Nine strictly correlated electrons in a three-dimensional harmonic dot

In continuous three-dimensional space, nine electrons have the angle-averaged density ρ of oscillator orbitals of unit length, with four internal states. By radial nodes and angular momentum, the occupations are 4 in (0, 0) and 5 in (0, 1). Pairs at distance d repel with w = exp(−d/5)/d. V is the least mean repulsion of any plan, a joint distribution of the 9 positions with density ρ.

Bounds on V are rounded outwards (lower ones down, upper ones up), and percentages come from the printed numbers unless stated otherwise.

A first bound uses only ∫r²ρ = 4·1.5 + 5·2.5 = 18.5. As Σ_{i<j} d² = 9Σ|r_i|² − |Σr_i|², the mean d² of the 36 pairs is at most (1/4)·18.5 = 4.625, and since w is falling and convex in d², V is at least 36 times w at that d²: V ≥ 10.8.

Upper bounds. The mean number N(r) within r is 1, 2, … at r = 0.712, 0.921, 1.08, 1.23, 1.38, 1.54, 1.73, 1.99. Cut ρ into 1800 thin shells of equal weight, deal them into 200 equally likely configurations, optimize each one's angles and rotate it at random. Placing electrons at N(r) = t, 1 + t, 2 + t, … for 0 < t < 1 gives V ≤ 13.4125, the zigzag t, 2 − t, 2 + t, 4 − t, 4 + t, … gives 13.3645, and annealing the deal gives 13.3528 (12 s).

Lower bounds. Suppose w ≥ g = u(r) + u(r′) + Σ_{l≤L} K_l(r, r′) P_l(cos θ) at all radii and mutual angles θ, where each kernel K_l is positive semidefinite. Summed over all pairs and self-pairs, its term is a sum of squared multipole moments, which average at least those of ρ (zero for l > 0). So V ≥ 8∫ρu + ½∬ρρK₀ − ½Σ∫ρK_l(r, r). A semidefinite program finds g in 18 radial splines, and interval arithmetic checks it everywhere, lowering it slightly where needed. Gaps to the best plan are relative to its repulsion:
L | unknowns | V ≥ | gap | time | g at r = r′ = 1.3
0 | 171 | 8.8601 | 34% | 5 s | 0.229
1 | 342 | 12.6058 | 5.6% | 8 s | 0.373 + 0.209 cos θ
2 | 513 | 13.2150 | 1.0% | 8 s | 0.419 + 0.278 cos θ + 0.087 P₂
3 | 684 | 13.3229 | 0.22% | 10 s | 0.445 + 0.324 cos θ + 0.140 P₂ + 0.036 P₃
4 | 855 | 13.3230 | 0.22% | 12 s | 0.445 + 0.323 cos θ + 0.140 P₂ + 0.036 P₃
Terms of g under 0.0005 in size are left out.

So 13.3230 ≤ V ≤ 13.3528. What follows is uncertified. In the best plan, multipole fluctuations account for 2% of the unrounded gap (l = 0), 5% (l = 1) and 17% (l = 2). The rest is any other l, w − g on the plan's pairs, and discretization.

The bound's derivative approximates the Kantorovich potential v = δV/δρ; a trap −v would balance the repulsion. The last three columns are averages over the best plan, for an electron at r and for the count within r:
r | N(r) | ρ | v − v(2.5) | outward force | distance to nearest neighbour | count's variance
0.41 | 0.20 | 0.69 | 3.03 | 1.1 | 1.2 | 0.16
0.59 | 0.59 | 0.65 | 2.81 | 1.4 | 1.3 | 0.24
0.82 | 1.47 | 0.57 | 2.46 | 1.6 | 1.3 | 0.25
0.98 | 2.34 | 0.49 | 2.18 | 1.8 | 1.3 | 0.37
1.1 | 3.10 | 0.43 | 1.97 | 1.8 | 1.3 | 0.67
1.2 | 3.77 | 0.37 | 1.79 | 1.8 | 1.3 | 0.38
1.4 | 5.11 | 0.27 | 1.44 | 1.7 | 1.4 | 0.12
1.5 | 5.75 | 0.22 | 1.27 | 1.6 | 1.5 | 0.57
1.7 | 6.87 | 0.14 | 0.957 | 1.5 | 1.5 | 0.71
1.9 | 7.72 | 0.078 | 0.673 | 1.3 | 1.6 | 0.36
2.2 | 8.49 | 0.029 | 0.305 | 1.1 | 1.8 | 0.25
2.5 | 8.83 | 0.0086 | 0 | 0.92 | 1.9 | 0.14

How closely the rounded series for g follow w at r = r′ = 1.3:
θ | w | L = 1 | L = 2 | L = 4
15° | 2.753 | 0.575 | 0.766 | 0.912
30° | 1.299 | 0.554 | 0.714 | 0.824
45° | 0.824 | 0.521 | 0.637 | 0.702
60° | 0.593 | 0.478 | 0.547 | 0.573
75° | 0.460 | 0.427 | 0.456 | 0.460
90° | 0.377 | 0.373 | 0.376 | 0.375
105° | 0.321 | 0.319 | 0.312 | 0.318
120° | 0.283 | 0.269 | 0.269 | 0.282
150° | 0.241 | 0.192 | 0.233 | 0.241
180° | 0.229 | 0.164 | 0.228 | 0.226

Each program's dual is a relaxed pair distribution. In any plan 9 + 2⟨Σ_{i<j} P_l(cos θ)⟩ is a mean square, but these distributions need to keep it nonnegative only for l ≤ L:
l | L = 1 | L = 2 | L = 4 | plan
1 | 0.2 | 0.2 | 0.1 | 0.1
2 | −23 | 0.9 | 1.1 | 0.9
3 | 21 | −14 | 0.3 | 0.1
4 | 27 | 39 | 10 | 14
5 | −3 | 0.6 | 20 | 13
6 | −0.7 | 17 | 10 | 8

Some of the plan's configurations, as radii and angles from the outermost, with their repulsion before rounding:
2.9 at 0°, 1.7 at 153°, 1.4 at 110°, 1.4 at 109°, 1.3 at 82°, 1.3 at 81°, 1.2 at 69°, 0.90 at 30°, 0.33 at 175°: repulsion 13.1
2.4 at 0°, 1.8 at 139°, 1.6 at 122°, 1.4 at 102°, 1.3 at 92°, 1.1 at 71°, 1.1 at 66°, 0.86 at 43°, 0.47 at 177°: repulsion 13.3
1.9 at 0°, 1.9 at 95°, 1.9 at 133°, 1.5 at 80°, 1.2 at 121°, 1.2 at 70°, 0.91 at 77°, 0.90 at 153°, 0.56 at 48°: repulsion 13.5
2.1 at 0°, 1.9 at 133°, 1.8 at 119°, 1.4 at 99°, 1.4 at 97°, 1.0 at 70°, 1.0 at 69°, 0.78 at 48°, 0.63 at 179°: repulsion 13.3
2.1 at 0°, 2.0 at 132°, 1.7 at 115°, 1.5 at 104°, 1.3 at 91°, 1.1 at 76°, 0.94 at 67°, 0.74 at 48°, 0.69 at 179°: repulsion 13.3